How much frustration a ferromagnet on a bond-depleted face-centred cubic lattice survives, J = (−0.5, −1, J₃)

Spins 1/2 sit on an infinite face-centred cubic lattice with 1/4 of its bonds removed. Its 3D cell has four sites (A, B1 to B3), and B1(1,−1,0) is B1 shifted by (1,−1,0) cells. Each cell's 18 bonds form three symmetry classes:
class 1, J₁ = −0.5: A–B1, A–B1(1,−1,0), A–B2, A–B2(0,−1,−1), A–B3, A–B3(1,0,−1) (making separate nets)
class 2, J₂ = −1: A–B1(1,0,0), A–B1(0,−1,0), A–B2(0,−1,0), A–B2(0,0,−1), A–B3(1,0,0), A–B3(0,0,−1) (making sheets)
class 3, J₃ > 0: B1–B2, B1–B2(−1,0,−1), B1–B3, B1–B3(0,1,−1), B2–B3, B2–B3(1,1,0) (making sheets)
H = Σ J Sᵢ·Sⱼ counts each bond once, with ħ = 1. Bound J₃*, the largest J₃ at which the fully polarized state is a ground state.

Bounds are rounded outwards (lower ones down, upper ones up), and a tiny safety margin can shift even round values. Gaps and percentages come from the printed bounds.

Let p₁, p₂, p₃ average the singlet projector Π = 1/4 − S·S by class. A cell's energy exceeds the polarized state's by 3p₁ + 6p₂ − 6J₃p₃. Three spins obey aΠ₁₂ + bΠ₂₃ ≥ Π₁₃/(1/a + 1/b) for a, b > 0, like conductances in series. The path B1–A(0,1,0)–B2 spans a class-3 bond. Sharing each ferromagnetic coupling among that path's symmetry copies gives 1/2 to each of its two class-2 bonds. So J₃* ≥ 1/(2 × 2) = 1/4.

To test a magnon, tilt the spins by small angles proportional to u = 0, 1, 0, −1 on A, B1, B2, B3 in every cell. A bond's Π is then proportional to (Δu)², and by class Σ(Δu)² is 4 × 1² = 4, 4 × 1² = 4 and 4 × 1² + 2 × 2² = 12. So J₃* ≤ (0.5 × 4 + 4)/12 = 1/2 = 0.5.

Each of these optimized states lies below the polarized one for J₃ over its entry, by interval arithmetic.
state | J₃* ≤
one magnon, with Bloch phases (0°, 103°, −103°) per cell | 0.434
twelve unentangled spins, repeated by (1,0,0) (0,2,−1) (0,1,1), with p₃ = 0.10 | 0.467
one 12-site cluster, repeated by (1,0,0) (0,2,−1) (0,1,1), with p₃ = 0.16 | 0.465
one 12-site cluster joined by three 4-site gates, repeated by (1,0,0) (0,2,−1) (0,1,1), with p₃ = 0.18 | 0.465
A search for compact bound states of two, three or four magnons found none that beats one magnon.

Spread the coefficients of 3p₁ + 6p₂ − 6J₃p₃ over a cluster to make an operator W, perhaps with added terms whose weights cancel over equivalent places. If W ≥ 0, then summing its symmetry copies shows that no state lies below the polarized one, so J₃* ≥ J₃. Here are six of 50 clusters tried with tuned weights, each the best trade-off of bound and simplicity in its size range, except II, picked as a weaker contrast:
I, A with five of its twelve neighbours: A, B1, B2, B3, B2(0,−1,0), B3(1,0,0)
II, a triangle with three of its 19 neighbours: A, B1, B2, A(0,1,0), B1(1,0,0), B2(0,0,−1)
III, a triangle with four of its 19 neighbours and one further site: A, B1, B2, B3, A(0,1,0), B1(1,0,0), B2(0,0,−1), B3(1,1,−1)
IV, a tetrahedron with three of its 21 neighbours and four further sites: A, B1, B2, B3, A(−1,0,0), A(0,1,0), A(0,0,1), B1(0,0,1), B2(−1,0,0), B3(0,1,0), A(−1,1,1)
V, A with six of its twelve neighbours and six further sites: A, B1, B2, B3, B1(1,−1,0), B2(0,−1,−1), B3(1,0,−1), A(1,0,0), A(−1,0,0), A(0,1,0), A(0,−1,0), A(0,0,1), A(0,0,−1)
VI, B1 with its eight neighbours and six further sites: B1, A(−1,0,0), A(0,1,0), A, A(−1,1,0), B2, B3, B2(−1,0,−1), B3(0,1,−1), A(0,0,1), A(−1,1,−1), B2(−1,0,0), B2(0,0,−1), B3(0,1,0), B3(0,0,−1)
The table has the best J₃ at which a search by Newton's method certified each, to 0.001, with the number of free weights in brackets.
cluster | sites | equal weights | tuned weights | added pair terms | added four-site terms | gap relative to 0.434 | seconds
I | 6 | 0.222 | 0.416 (3) | none free | 0.416 (4) | 4.1% | 0.1
II | 6 | 0.374 | none free | none free | none free | 14% | <0.1
III | 8 | 0.166 | 0.416 (2) | none free | 0.416 (3) | 4.1% | 0.8
IV | 11 | 0.201 | 0.416 (3) | 0.416 (4) | 0.416 (20) | 4.1% | 1
V | 13 | 0.416 | none free | none free | not run | 4.1% | 0.7
VI | 15 | 0.323 | 0.416 (7) | 0.416 (13) | not run | 4.1% | 21

At J₃ = 0.41, number the sites of I from 1 to 6 and share out these weights evenly:
Π, class 1, total 3: 1 over 1–2; 2 over 1–3, 1–4
Π, class 2, total 6: 6 over 1–5, 1–6
Π, class 3, total −2.46: −0.65 over 2–3, 2–4; −0.32 over 3–4; −1.49 over 5–6
Interval Cholesky factorization proves W ≥ 0.0099 outside the polarized multiplet, where it vanishes, so J₃* ≥ 0.41. The table's 0.416 comes from a separate certificate at that J₃, with the weights tuned to seven decimals.

The best lower bound is the table's entry for I with tuned weights, whose certificate isn't printed. So 0.416 ≤ J₃* ≤ 0.434. Cluster I closes 90% of the distance from 0.25 to 0.434. No state tried beats the single magnon's 0.434, but the bounds leave room for one.